Frustrating spins 1 on a 6-site fragment of the face-centred cubic lattice

All 6 sites have spin s = 1. H = Σ J Sᵢ·Sⱼ over 6 bonds:
J = 2 on 1–2, 3–4
J = 1 on 1–3, 4–5, 4–6
J = x on 2–3
As x rises from 0, bound the first point x* at which the ground state's total spin changes.

Bounds are rounded outwards (lower ones down, upper ones up), and the intercepts and slopes of the states' lines are rounded up.

Write H = A + xB. For x ≤ 0, Lieb–Mattis applies to the sublattices {1,4} and {2,3,5,6}, of spins 2×1 = 2 and 4×1 = 4, so S = 2. Let E be the lowest energy with S = 2, and F that of the other 6 sectors. Certified diagonalization (<0.1 s) gives, at x = 0:
S | multiplets | energy ≥ | slope ⟨B⟩ ≤
0 | 15 | −8.350 | 0.605
1 | 36 | −9.084 | 0.690
2 | 40 | −9.955 | 0.725
3 | 29 | −7.435 | 0.750
4 | 15 | −3.648 | 0.871
5 | 5 | 0.999 | 0.813
The one sector left out has energy ≥ 6.999.

Split B into solvable pieces:
  S₂·S₃ ≥ −1×(1 + 1) = −2
So B ≥ −2. By Weyl, F ≥ −9.084 − 2x while E's state at x = 0 gives E ≤ −9.954 + 0.725x, so x* ≥ 0.87/2.725 ≥ 0.319.

E and F are concave, so they lie above their chords and below their states' lines ⟨A⟩ + x⟨B⟩. The spin holds while one of E's lines is under F's chords, and has changed once one of F's lines is under E's chords.
x = 2: E ≥ −10.201 with line −7.812 − 1.194x, and F ≥ −9.917 (S = 1) with line −7.492 − 1.211x.
  −9.954 + 0.725x minus F's chord is −0.87 at 0 and 1.413 at 2, so x* ≥ 2×0.87/2.283 ≥ 0.76.
x = 1: E ≥ −9.486 with line −9.485 + 0.001x, and F ≥ −8.864 (S = 1) with line −8.098 − 0.764x.
  [0, 1] is safe: at worst, where two of E's lines meet at 0.469/0.724, −9.484 < −8.942.
  [1, 2] is safe: at worst, where two of E's lines meet at 1.673/1.195, −9.483 < −9.286.

So S = 2 for every x up to 2, and x* is larger, if it exists. Classical spins start to cant near 0.667. Further diagonalization finds a ground state with S = 2 at x = 3, 5 and 10.